Ground-state phase diagram of the Ising model on the strained kagome lattice

The infinite strained kagome lattice has sites (1,−1), (1,1) of type A and (2,0) of type B, repeated with periods (4,0) and (2,2), with metric R² = x² + 4y². Each site has a spin σ = ±1, and H = Σ J σᵢσⱼ, counting each pair once, with couplings labelled by symmetry class.

class | R² | example | pairs per site
1 | 4 | (−1,1) to (1,1), A–A | 2/3
2 | 5 | (1,1) to (2,0), A–B | 4/3
4 | 16 | (1,−1) to (1,1), A–A, no site at its midpoint | 2/3
4′ | 16 | (−3,1) to (1,1), A–A, a site at its midpoint | 2/3

Bound the ground-state energy per site, E₀, for all real J₁, J₂, J₄ and J₄′.

With spatial averages C = ⟨σᵢσⱼ⟩, the energy per site is E = (2/3)J₁C₁ + (4/3)J₂C₂ + (2/3)J₄C₄ + (2/3)J₄′C₄′. An inequality that holds in every state of a small cluster can be averaged over all the cluster's symmetry images. That makes it a linear constraint on these moments in any configuration, periodic or not. Below, a, b, c, … are the values on a cluster's sites, in order, and brackets give the classes of their pairs.

On the straight row a (−1,1), b (1,1), c (3,1) [ab, bc in class 1; ac in 4′], ⟨(a−b+c)²⟩ = 3 − 4C₁ + 2C₄′ ≥ 1, as the sum is odd, so L₁ = 1 − 2C₁ + C₄′ ≥ 0.
On the triangle a (1,−1), b (2,0), c (1,1) [ab, bc in 2; ac in 4], (a−b+c)² ≥ 1 gives L₂ = 1 − 2C₂ + C₄ ≥ 0.
On the sites of L₂, (a+b+c)² ≥ 1 gives L₃ = 1 + 2C₂ + C₄ ≥ 0.
On (−1,1), (1,1), (0,2) [ab in 1; ac, bc in 2], (a+b−c)² ≥ 1 gives L₄ = 1 + C₁ − 2C₂ ≥ 0.
On the sites of L₄, (a+b+c)² ≥ 1 gives L₅ = 1 + C₁ + 2C₂ ≥ 0.
On the sites of L₁, (a+b+c)² ≥ 1 gives L₆ = 1 + 2C₁ + C₄′ ≥ 0.

These, with the obvious 1 − C₄ ≥ 0 and 1 − C₄′ ≥ 0, enclose a polytope with 10 vertices. As E is linear, its least value at a vertex bounds E₀ from below.

vertex | k with Lₖ = 0 | C₁ | C₂ | C₄ | C₄′ | E
I | 1, 2, 4 | 1 | 1 | 1 | 1 | (2J₁ + 4J₂ + 2J₄ + 2J₄′)/3
II | 1, 3, 5 | 1 | −1 | 1 | 1 | (2J₁ − 4J₂ + 2J₄ + 2J₄′)/3
III | 2, 3, 4, 5, 6 | −1 | 0 | −1 | 1 | (2J₄′ − 2J₁ − 2J₄)/3
IV | 1, 2, 3 | 1 | 0 | −1 | 1 | (2J₁ − 2J₄ + 2J₄′)/3
V | 1, 2, 4, 6 | 0 | 1/2 | 0 | −1 | (2J₂ − 2J₄′)/3
VI | 1, 3, 5, 6 | 0 | −1/2 | 0 | −1 | (−2J₂ − 2J₄′)/3
VII | 4, 5, 6 | −1 | 0 | 1 | 1 | (2J₄ + 2J₄′ − 2J₁)/3
VIII | 1, 4, 6 | 0 | 1/2 | 1 | −1 | (2J₂ + 2J₄ − 2J₄′)/3
IX | 1, 2, 3, 6 | 0 | 0 | −1 | −1 | (−2J₄ − 2J₄′)/3
X | 1, 5, 6 | 0 | −1/2 | 1 | −1 | (2J₄ − 2J₂ − 2J₄′)/3

Periodic structures realize these:
I: σ = +1 everywhere.
II: σ = +1 on type A and σ = −1 on type B.
III: σ = −1 only where x − y ≡ 0 mod 4 (3-site cell).
IV: σ = −1 only where y ≡ 0, 1 mod 4 (6-site cell).
V: σ = −1 only where x − y ≡ 0, 6 mod 8 (6-site cell).
VI: σ = −1 only where 3x + y ≡ 0, 6 mod 8 (6-site cell).
VII: σ = −1 only where x ≡ 0, 3 mod 4 (6-site cell).
VIII: σ = −1 only where x ≡ 0, 1, 7 mod 8 (12-site cell).
IX: σ = −1 only where x + 2y ≡ 1, 3 mod 8 (12-site cell).
X: σ = −1 only where x ≡ 0, 2, 5, 7 mod 8 (12-site cell).

As all 10 are realized, the bound is always exact. A realized vertex is a ground state wherever no adjacent vertex (in brackets) is lower, for example:
VIII: J₁ + J₂ + 2J₄′ ≥ 0 (I), J₄ ≤ 0 (V), 2J₄′ ≥ J₁ + J₂ (VII), J₂ ≤ 0 (X).
IX: 2J₄′ ≥ J₁ (III), J₁ + 2J₄′ ≥ 0 (IV), J₂ + J₄ ≥ 0 (V), J₄ ≥ J₂ (VI).
X: J₁ + 2J₄′ ≥ J₂ (II), J₄ ≤ 0 (VI), J₂ + 2J₄′ ≥ J₁ (VII), J₂ ≥ 0 (VIII).

The last table starts from the box in which each moment has its own range, and admits the Lₖ by cluster size. It counts the region's vertices and those that a structure realizes. The searches whose results were kept took 0.4 s.

inequalities | vertices | realized | relative volume
none | 16 | 2 | 5.65
up to 3 sites | 10 | 10 | 1.00